An acceptor in a cubic valence band under uniaxial strain

The Luttinger parameters are γ₁ = 1, γ₂ = 0.2 and γ₃ = 0.35. With spin-3/2 matrices J, in effective atomic units, H = 0.75p² − 0.2Σ_a p_a²J_a² − 0.35Σ_(a<b) p_ap_b(J_aJ_b + J_bJ_a) − 0.25J_z² − 1/r. Enclose E, the lowest level with F_z = L_z + J_z ≡ 3/2 mod 4 and even parity, in the 3D continuum.

Bounds, including intermediate ones, are rounded outwards (lower ones down, upper ones up); even an exact value may get a small safety margin. Gaps and percentages come from the printed numbers.

The bands' inverse masses are 0.6 and 1.4 along [001], and 0.3 and 1.7 along [111]. At p = 0 the states J_z = 3/2, 1/2, −1/2, −3/2 have energies −0.5625, −0.0625, −0.0625 and −0.5625, so the lowest edge is E₀ = −0.5625. The kinetic energy is ½p·Gp for a 12×12 matrix G, whose symmetric choice has eigenvalues −0.1850 (×4), 1.135 (×4), 1.65 (×2) and 2.45 (×2). The momenta commute, so 0.05iε_abc J_c + 0.2iε_abc J_c³ can be added to G_ab for free, which makes them 0.3 (×8), 1.2 (×2) and 3.6 (×2).

The kinetic energy is at least 0.1495p², and the sector's lowest Coulomb level has n = 1, so E ≥ −1/(2·0.299·1²) − 0.5625 ≥ −2.2348. From above, the trial function e^(−λr) with nℓ, m, spin = 1s, 0, 3/2 has ⟨H⟩ = 0.5λ² − λ − 0.5625, and λ = 1 gives E ≤ −1.0625.

To prove E ≥ ε, show that H − ε has no negative eigenvalue. For a share t of the kinetic energy, write H − ε = [t(p² + λ²)/2 − 1/r] + W. The bracket is diagonal in the Sturmians, which are Coulomb functions with the common exponent λ and ⟨1/r⟩ = 1. Its entries are tλn − 1, with n = radial nodes + ℓ + 1, so only the first few are negative. W is a sum of squares ‖Xψ‖². Projecting each Xψ on a few Sturmians can only lower it, and leaves a finite matrix (Bazley–Fox).

Take t = 0.29, λ = 2.55 and ε = −1.5054, so that W = ½p·(G − 0.29)p + diag(0.0000375, 0.5000375, 0.5000375, 0.0000375). Drop the last term, which is positive. Let c₁ to c₈ be ψ's coefficients on (nℓ, m, spin) = (1s, 0, 3/2), (2s, 0, 3/2), (3s, 0, 3/2), (3d, 2, −1/2), (3d, 1, 1/2), (3d, 0, 3/2), (3d, −1, −3/2), (3d, −2, −1/2). The bracket is nonnegative on all others, and on these it gives
  −0.2605c₁² + 0.479c₂² + 1.2185c₃² + 1.2185c₄² + 1.2185c₅² + 1.2185c₆² + 1.2185c₇² + 1.2185c₈².
Projected on n ≤ 2, the term in p·(G − t)p adds
  0.6789(c₁ − (√3/3)c₃ + 0.8945c₄ − 1.138c₅ + (40√6/213)c₆ − (10√3/71)c₈)²
  + 0.1708(c₄ − 0.05783c₅ + 1.268c₆ + 0.8675c₈)²
  + 0.1204(c₅ + 1.185c₆ − 1.376c₇ − 1.495c₈)²
  + 0.06301(c₆ − 0.6018c₇ − 0.5321c₈)²
  + 0.04891(c₇ + 1.297c₈)²
  + 0.04836(c₈)².
The sum has the diagonal 0.418, 0.479, 1.44, 1.93, 2.22, 1.87, 1.52, 1.81. Eliminating c₈ down to c₁ gives the pivots 1.81, 1.46, 1.83, 2.17, 1.61, 1.32, 0.479, 0.023. With no negative pivots, E ≥ −1.5054.

Now every square is projected on n ≤ N + 1 and ℓ ≤ max ℓ + 1. The upper bound is Rayleigh–Ritz's on n ≤ N, with its own λ, and both are checked in interval arithmetic.
N | max ℓ | functions | λ | t | lower | upper | gap/binding | seconds, given λ
1 | 0 | 1 | 2.5 | 0.29 | −1.47 | −1.06 | 0.59 | 0.1
2 | 1 | 2 | 2.3 | 0.29 | −1.39 | −1.06 | 0.47 | 0.2
3 | 2 | 8 | 2.3 | 0.27 | −1.305 | −1.236 | 0.099 | 0.1
5 | 4 | 29 | 2.3 | 0.26 | −1.277 | −1.2570 | 0.029 | 0.2
7 | 5 | 59 | 3 | 0.15 | −1.2688 | −1.2603 | 0.012 | 0.2
10 | 6 | 156 | 4 | 0.087 | −1.2647 | −1.26206 | 0.0038 | 0.3
14 | 7 | 268 | 5 | 0.056 | −1.26319 | −1.26234 | 0.0012 | 0.6
20 | 8 | 640 | 6 | 0.038 | −1.26265 | −1.26242 | 3.3e-4 | 2
The binding energy obeys 0.69992 ≤ E₀ − E ≤ 0.70015, and relative gaps use its lower end. The earlier lower bounds fall short of the best upper one by 139% (G's least eigenvalue) and 35% (the worked projection).

Keeping only the lowest angular momenta, at N = 14 and the same λ, with t searched afresh:
max ℓ | its weight in ψ at N = 20 (uncertified) | lower | upper
0 | 0.8902 | −1.54 | −1.06
2 | 0.1073 | −1.273 | −1.2553
4 | 0.0023 | −1.2641 | −1.2612

The best Ritz function's moments (uncertified), with the first trial's in brackets, are ⟨1/r⟩ ≈ 1.49 (1.00), ⟨r⟩ ≈ 1.06 (1.50), ⟨p²⟩ ≈ 2.86 (1.00), ⟨J_z⟩ ≈ 1.37 (1.50) and ⟨J_z²⟩ ≈ 2.07 (2.25).

Other levels, bounded the same way:
sector | level | lower | upper | level − E ≥ | ≤
F_z ≡ 1/2 mod 4, even | 1 | −0.9282 | −0.9267 | 0.3342 | 0.3360
F_z ≡ 3/2 mod 4, odd | 1 | −0.75806 | −0.75804 | 0.50436 | 0.50461
F_z ≡ 1/2 mod 4, odd | 1 | −0.71637 | −0.71635 | 0.54605 | 0.54630

Varying the coefficient of J_z²:
coefficient of J_z² | E₀ | binding at least | at most
0 | 0 | 0.75948 | 0.76005
−0.125 | −9/32 | 0.72585 | 0.72641
−0.25 | −0.5625 | 0.69992 | 0.70015
−0.5 | −1.125 | 0.66281 | 0.66334
−1 | −2.25 | 0.62036 | 0.62086